20 spin-polarized electrons in a three-dimensional parabolic dot

N = 20 spin-polarized electrons have H = Σ½(pᵢ² + rᵢ²) + ΣV(rᵢⱼ) on ℝ³, in oscillator units, with V = 10/r for each of 190 pair distances r. This is Hooke's atom with ω = 1/100 in atomic units. E is the ground-state energy.

Bounds are rounded outwards (lower ones down, upper ones up); a tiny safety margin can shift even round values. Gaps come from the printed numbers.

Filling shells gives 1 × 1.5 + 3 × 2.5 + 6 × 3.5 + 10 × 4.5 = 75 for V = 0, of which 73.5 is internal. Keeping fractions x of the internal kinetic energy and y of the trap leaves 73.5√(xy).

Tangent: convexity in r² gives 1/r ≥ 3/(2 × 5.95) − r²/(2 × 5.95³). Over 190 pairs that uses 20 × 10/5.95³ = 0.94947 of the trap, so E ≥ 1.5 + 73.5√0.05053 + 2850/5.95, at least 497.01.

Pairs: give them 0.9 of the kinetic energy and 0.99 of the trap, as 1.8p²/20 + 0.99r²/40 + 10/r each. Its levels are certified to be at least 2.6439 in odd states. So E ≥ 1.5 + 73.5√(0.1 × 0.01) + 190 × 2.6439 ≥ 506.16. Giving them everything, as Hall and Post do, yields 506.51, which is better.

Onsager: centre a countercharge 20 on the centre of mass, ρ = 0, filling a ball of radius 5.95. Its potential is at least 30(1 − ρ²/106.2075)/5.95, and its self-energy is 240/5.95. Spreading each electron in a ball of radius 5.95/∛20 costs at most 0.9∛20/5.95. As field energy is positive, ΣV + 0.94947 × ½Σρᵢ² ≥ 10 × (60.504 − 8.212) up to rounding, so E ≥ 1.5 + 73.5√0.05053 + 522.920, at least 540.94.

From above, take the closed-shell determinant at internal frequency Ω. By relative quanta q, with 1/r in units of √(Ω/2π):
q | pairs | ⟨1/r⟩ | product
1 | 345/4 | 4/3 | 115.000
3 | 155/2 | 1 | 77.500
5 | 105/4 | 5/6 | 21.875
The sum is 214.375, so the energy is 1.5 + 36.75(Ω + 1/Ω) + 855.233√Ω, and Ω = 0.19 gives E ≤ 574.70.

Relative to the shift 574.70 − 75, the gaps are 16% for the tangent, 14% for pairs and 6.8% for Onsager, so 540.94 ≤ E ≤ 574.70.

For other N:
N | free | tangent point | tangent bound | radius | Onsager | Ω | upper
10 | 30 | 4.75 | 150.97 | 4.75 | 157.52 | 0.25 | 171.78
19 | 70.5 | 5.85 | 455.53 | 5.85 | 494.46 | 0.19 | 526.51
21 | 80.5 | 6.05 | 540.12 | 6.05 | 589.30 | 0.19 | 625.59
40 | 190 | 7.45 | 1606.02 | 7.45 | 1803.17 | 0.15 | 1882.33